Casimir bounds for Fe₉ as a polyhedron of 6 triangles and 4 quadrilaterals

Sites 1, 2, 4…8 are Fe³⁺ (s = 5/2); sites 3, 9 are Fe²⁺ (s = 2). H = Σ J Sᵢ·Sⱼ over 17 bonds (model values, cm⁻¹):
J = 50 on 1–2, 1–4, 1–5, 2–8, 4–5, 4–6, 5–6, 6–7, 7–8
J = 10 on 2–3, 2–9, 3–4, 3–7, 3–8, 5–9, 7–9, 8–9
Bound E₀, the lowest of its 6,998,400 energies, by splitting H into solvable pieces.

Bounds, including those in the coupled state's steps, are rounded outwards (lower ones down, upper ones up). Gaps, the slack and its shares come from the printed numbers.

If H is a sum of pieces, E₀ is at least the sum of their lowest eigenvalues. S(A) sums the spins on the sites A, so S(A)² = Σ s(s+1) + 2Σ Sᵢ·Sⱼ. Two such spins of sizes a and b, coupled to c (written a ⊗ b → c), have S(A)·S(B) = [c(c+1) − a(a+1) − b(b+1)]/2. Images are under the 4 symmetries generated by (3 9)(4 5) and (1 6)(2 7).

Minimizing each bond, E₀ ≥ −9×50×(5/2)×(5/2 + 1) − 8×10×2×(5/2 + 1) = −4497.5. That would need S₄·S(1,3,5,6) = −3×8.75 − 7 = −33.25, below its minimum −26.25.

A star is a site with some of its neighbours. A linear program shares the couplings among stars:
  10 S₂·S(1,3,8,9) ≥ −10×(5/2)×(9 + 1) = −250; likewise S₇·S(3,6,8,9)
  10 S₄·S(1,3,5,6) ≥ −10×(5/2)×(19/2 + 1) = −262.5; likewise S₅·S(1,4,6,9)
  10 S₈·S(2,3,7,9) ≥ −10×(5/2)×(9 + 1) = −250
  25 S₁·S(2,4,5) ≥ −25×(5/2)×(15/2 + 1) = −531.25; likewise S₆·S(4,5,7)
  15 S₄·S(1,5,6) ≥ −15×(5/2)×(15/2 + 1) = −318.75; likewise S₅·S(1,4,6)
  15 S₂·S(1,8) ≥ −15×(5/2)×(5 + 1) = −225; likewise S₇·S(6,8)
  15 S₈·S(2,7) ≥ −15×(5/2)×(5 + 1) = −225
Pairs in several pieces get their full J: 25 + 15 + 10 = 50 on 1–2, 1–4; 2×15 + 2×10 = 50 on 2–8, 4–5 (and pairs equivalent by symmetry). So E₀ ≥ −2×250 − 2×262.5 − 250 − 2×531.25 − 2×318.75 − 2×225 − 225 = −3650. No weights do better: ⟨Sᵢ·Sⱼ⟩ = −7.5 on 1–2, 2–8, 4–5, 6–7, 7–8; −6.875 on 1–4, 1–5, 4–6, 5–6; −5 on 2–3, 2–9, 3–4, 3–7, 3–8, 5–9, 7–9, 8–9 obeys all such inequalities at this energy. But it makes S(1,4,5)² = 26.25 + 2×(−2×6.875 − 7.5) = −16.25, below its minimum 0.75.

Adding triangles:
  5 S₂·S(1,3,8,9) ≥ −5×(5/2)×(9 + 1) = −125; likewise S₇·S(3,6,8,9)
  15 S₁·S(2,4,5) ≥ −15×(5/2)×(15/2 + 1) = −318.75; likewise S₆·S(4,5,7)
  10 S₄·S(1,3,6) ≥ −10×(5/2)×(7 + 1) = −200; likewise S₅·S(1,6,9)
  12.5 S(1,4,5)² ≥ 12.5×(1/2)×(3/2) = 9.375; likewise S(4,5,6)²
  30 S₂·S(1,8) ≥ −30×(5/2)×(5 + 1) = −450; likewise S₇·S(6,8)
  2.5 S(2,3,8)² ≥ 0; likewise S(2,8,9)², S(3,7,8)² and S(7,8,9)²
  5 S₈·S(2,7) ≥ −5×(5/2)×(5 + 1) = −75
Pairs in several pieces get their full J: 30 + 15 + 5 = 50 on 1–2; 25 + 15 + 10 = 50 on 1–4; 2×5 = 10 on 2–3, 3–8; 30 + 4×5 = 50 on 2–8; 2×25 = 50 on 4–5 (and pairs equivalent by symmetry). Subtract the squares' s(s+1) terms, 95×8.75 + 10×6 = 891.25. So E₀ ≥ −2×125 − 2×318.75 − 2×200 + 2×9.375 − 2×450 − 75 − 891.25 = −3135. Bicliques such as S(2,7)·S(3,8,9) gain nothing.

S(A)², S(B)² and S(A)·S(B) commute, so mixed pieces are solvable too, bonded or not:
  10 S(3,8)·S(2,4,7) + 5 S(3,8)² + 2.9 S(2,4,7)² is least at 9/2 ⊗ 15/2 → 3: 10×(−38.25) + 5×24.75 + 2.9×63.75 = −73.875 [2 images]
  −10 S(4,5)·S(2,7,8) + 2.2 S(4,5)² + 7.2 S(2,7,8)² is least at 5 ⊗ 5/2 → 15/2: −10×12.5 + 2.2×30 + 7.2×8.75 = 4
  50 S₁·S(2,4,5) + 8.3 S(2,4,5)² is least at 5/2 ⊗ 15/2 → 5: 50×(−21.25) + 8.3×63.75 = −533.375 [2 images]
  −12.4 S₂·S(4,5) + 3.1 S(4,5)² is least at 5/2 ⊗ 5 → 15/2: −12.4×12.5 + 3.1×30 = −62 [2 images]
  15.6 S₈·S(2,7) − 13 S(2,7)² is least at 5/2 ⊗ 5 → 5/2: 15.6×(−15) − 13×30 = −624
Pairs in several pieces get their full J: 16.6 + 5.8 − 10 − 12.4 = 0 on 2–4; 14.4 + 2×5.8 − 26 = 0 on 2–7; 15.6 + 14.4 + 2×10 = 50 on 2–8; 2×16.6 + 2×6.2 + 4.4 = 50 on 4–5; 10 − 10 = 0 on 4–8 (and pairs equivalent by symmetry). Subtract the squares' s(s+1) terms, 10×6 + 89.6×8.75 = 844. So E₀ ≥ −2×73.875 + 4 − 2×533.375 − 2×62 − 624 − 844 = −2802.5.

Any state's mean energy bounds E₀ from above. A collinear state with 2, 4, 5, 7 down frustrates 3–8, 4–5, 8–9 and gives −8×312.5 − 6×50 + 2×50 + 312.5 = −2387.5. In a coupled state Sᵢ acts as gᵢS(A) (projection theorem), with g = 1 at first. Joining A to B adds the energy K times the product S(A)·S(B), where K = Σ J gᵢgⱼ over the bonds between them:
  Align S(1,6,9) to 7: g = 2/7 for s = 2 and 5/14 for s = 5/2.
  Align S(2,7) to 5: g = 1/2.
  S(1,6,9) with S₅, 7 ⊗ 5/2 → 9/2: product (24.75 − 56 − 8.75)/2 = −20, K = 2×50×(5/14) + 10×(2/7) = 270/7, energy −5400/7; g scales by (56 − 20)/24.75 = 16/11 and −5/11.
  S(1,5,6,9) with S₃, 9/2 ⊗ 2 → 13/2: product (48.75 − 24.75 − 6)/2 = 9, K = 0, energy 0; g scales by (24.75 + 9)/48.75 = 9/13 and 4/13.
  S(1,3,5,6,9) with S₄, 13/2 ⊗ 5/2 → 4: product (20 − 48.75 − 8.75)/2 = −18.75, K = 2×50×(360/1001) + 10×(4/13) + 50×(−45/143) > 23.30669, energy < −437.000; g scales by (48.75 − 18.75)/20 = 3/2 and −1/2.
  S(1,3,4,5,6,9) with S₈, 4 ⊗ 5/2 → 13/2: product (48.75 − 20 − 8.75)/2 = 10, K = 10×(6/13) + 10×(432/1001) = 8940/1001, energy < 89.311; g scales by (20 + 10)/48.75 = 8/13 and 5/13.
  S(1,3,4,5,6,8,9) with S(2,7), 13/2 ⊗ 5 → 3/2: product (3.75 − 48.75 − 30)/2 = −37.5, K = 2×50×(4320/13013)×(1/2) + 2×10×(48/169)×(1/2) + 2×50×(5/13)×(1/2) + 2×10×(3456/13013)×(1/2) > 41.32559, energy < −1549.709.
So E₀ ≤ −5400/7 − 437.000 + 89.311 − 1549.709 < −2668.8, with S = 3/2.

method | certified E₀ | relative gap to −2729.9
17 bonds | ≥ −4497.5 | 65%
+ 85 stars | ≥ −3650.0 | 34%
+ 6 triangles | ≥ −3135.0 | 15%
+ 12 bicliques | ≥ −3135.0 | 15%
8 pieces as above | ≥ −2802.5 | 2.7%
best mixed pieces found (0.4 s) | ≥ −2787.6 | 2.1%
SDP, ⟨O†O⟩ ≥ 0 for O linear in the spins (16 moments, <0.1 s) | ≥ −3352.4 | 23%
SDP, O quadratic (234 moments, 0.2 s) | ≥ −2736.9 | 0.26%
collinear | ≤ −2387.5 | 13%
coupled | ≤ −2668.8 | 2.2%
matrix-product state (80 multiplets kept, S = 3/2, 2 s) | ≤ −2729.9 | 0

Uncertified ⟨Sᵢ·Sⱼ⟩, averaged over images, in the matrix-product state (coupled state in brackets): −6.82 (−6.22) on 1–2, −6.94 (−6.94) on 1–4, −4.92 (−5.15) on 2–3, −7.31 (−7.21) on 2–8, −5.64 (−5.74) on 3–4, 4.50 (4.47) on 3–8, 5.80 (5.90) on 4–5. The last split's slack, −2729.9 + 2802.5 = 72.6, divides among its pieces by how far their means in that state (from unrounded correlations) exceed their minima:
piece | mean | minimum | share with images
10 S(3,8)·S(2,4,7) + 5 S(3,8)² + 2.9 S(2,4,7)² | −61 | −73.875 | 35%
−12.4 S₂·S(4,5) + 3.1 S(4,5)² | −54.3 | −62 | 21%
50 S₁·S(2,4,5) + 8.3 S(2,4,5)² | −527.1 | −533.375 | 17%
15.6 S₈·S(2,7) − 13 S(2,7)² | −613 | −624 | 15%
−10 S(4,5)·S(2,7,8) + 2.2 S(4,5)² + 7.2 S(2,7,8)² | 12.1 | 4 | 11%
Rounding makes the shares total 99%.